Bosons with three-body repulsion on the chain at filling 1

Each site of the infinite chain holds any number of bosons, n = b†b. A site has 2 neighbours.
H = −Σ_⟨ij⟩ K_ij + Σ u_i, with K_ij = b_i†b_j + h.c. and u = ½n(n − 1)(n − 2).
Bound e, the lowest energy per site at mean density ⟨n⟩ = 1.

Bounds and percentage ranges are rounded outwards (lower ends down, upper ends up). Gaps and other percentages come from the printed numbers.

Anderson's bound writes H as a sum of overlapping cluster Hamiltonians h, each at least its lowest level. A chemical potential handles the density: replacing u by v = u + 1.5n shifts e by 1.5. Each h conserves N = Σ n, so small N can be diagonalized (levels at or near the minimum are rounded down, to certified floors). For the tail of large N, h is bounded by a sum of one-site floors, since ±K_ij ≤ n_i + n_j.
A bond has h = −K₁₂ + ½(v₁ + v₂). On |1, 1⟩, |2, 0⟩ (symmetrized) it is [3/2, −2; −2, 3/2]. For N = 0…4 the lowest levels are 0, −0.25, −0.5001, −0.462, 0.023. For whole n the floor is 0.25n³ − 0.75n² + 0.25n ≥ n − 2.5 on each end, so h ≥ N − 5, which is at least 0 from N = 5 on. So e ≥ −1.5 − 0.5001 ≥ −2.001.

For the star of bonds around a site, let h be 0.59u + 0.83n at the centre, plus the mean of 0.41u + 0.85n − K over its 2 neighbours. For N = 0…6 the lowest levels are 0, −0.108, −0.216, −0.2428, −0.162, 0.063, 0.492. For whole n the floor is 0.295n³ − 0.885n² + 0.42n ≥ 0.6n − 1.54 on the centre and 0.1025n³ − 0.3075n² + 0.13n ≥ 0.6n − 1.41 on each of 2 tips, so h ≥ 0.6N − 4.36, which is at least −0.16 from N = 7 on. The stars add up to H with u replaced by u + 1.68n, so e ≥ −1.68 − 0.2428 ≥ −1.923.

Trial states bound e from above. The best Gutzwiller product of one-site states that was found has probabilities P(0), P(1), … ≈ 0.306, 0.426, 0.231, 0.035, 0.002, <0.001, … with |⟨b⟩| = 0.98. From its unrounded amplitudes, on-site energy 0.1233 and hopping −1.9045 give e ≤ −1.781. Products of clusters of 2 sites, holding 1/2 of the bonds, give −1.799. Matrix-product states of bond dimension 2, 4, 8 and 12 give −1.836, −1.842, −1.843 and −1.843.

In the table, a cluster's bonds first have equal weights within a class, each with its share of its ends. Then each u, n and bond gets its own weight. The chemical potential is optimized for every entry. Sectors up to the listed N are certified one by one, on symmetric states, which hold the lowest level by Perron–Frobenius. Gaps from the reweighted bounds to −1.843 are relative to T = 1.93, the size of the hopping energy in the matrix-product state.
clusters | sites | N ≤ | states in the largest sector | e ≥ (equal) | e ≥ (reweighted) | gap | seconds
bonds | 2 | 24 | 13 | −2.001 | −2.001 | 8.2% | 0.08
stars | 3 | 8 | 25 | −1.924 | −1.923 | 4.1% | 0.1
4 consecutive sites | 4 | 10 | 146 | −1.895 | −1.891 | 2.5% | 0.3
5 consecutive sites | 5 | 13 | 1204 | −1.882 | −1.875 | 1.7% | 0.8
6 consecutive sites | 6 | 15 | 7752 | −1.874 | −1.866 | 1.2% | 2
7 consecutive sites | 7 | 21 | 148148 | −1.868 | −1.860 | 0.88% | 230

Once averaged over the lattice's symmetries, a state has the same ⟨n⟩, ⟨u⟩ and ⟨K⟩ throughout each class, and reweighting exploits that. The optimum of the equally weighted 7 consecutive sites has these uncertified averages:
part | averages | its best share of the class's u or K
α: 2 sites of degree 1 | ⟨n⟩ = 1.00, ⟨u⟩ = 0.056 | 0.03
β: 2 sites of degree 2 | ⟨n⟩ = 1.02, ⟨u⟩ = 0.078 | 0.22
γ: 2 sites of degree 2 | ⟨n⟩ = 0.99, ⟨u⟩ = 0.079 | 0.46
δ: 1 site of degree 2 | ⟨n⟩ = 0.98, ⟨u⟩ = 0.078 | 0.29
2 bonds α–β | ⟨K⟩ = 1.98 | 0.11
2 bonds β–γ | ⟨K⟩ = 1.94 | 0.35
2 bonds γ–δ | ⟨K⟩ = 1.90 | 0.54
After reweighting, ⟨u⟩ = 0.080 on sites and ⟨K⟩ = 1.94 on bonds. Leaving the weights of n, of u or of the bonds unoptimized gives −1.866, −1.866 or −1.867. With all weights free, also making equivalent sites agree on every P(n) up to n = 4 adds nothing visible. At the reweighted optimum (−1.860) the 7-site cluster has N = 7, and P(n) ≈ 0.283, 0.460, 0.232, 0.025, <0.001, … on a site of degree 2, against 0.287, 0.454, 0.233, 0.026, <0.001, … in the matrix-product state. Thus −1.860 ≤ e ≤ −1.843, and the Gutzwiller bound is too high by 3.2% to 4.1% of T.

With the hopping scaled by s, using reweighted 6 consecutive sites:
s | e ≥ | Gutzwiller e ≤ | its largest |⟨b⟩|
1/4 | −0.439 | −0.400 | 0.93
1/2 | −0.905 | −0.845 | 0.96
3/4 | −1.382 | −1.308 | 0.97
5/4 | −2.353 | −2.259 | 0.98
3/2 | −2.843 | −2.742 | 0.98
2 | −3.827 | −3.715 | 0.99
As e is concave in s, the true hopping energy at s = 1 is at least (−3.827 + 1.843)/1 = −1.984 and at most (−1.843 + 0.905)/0.5 = −1.876.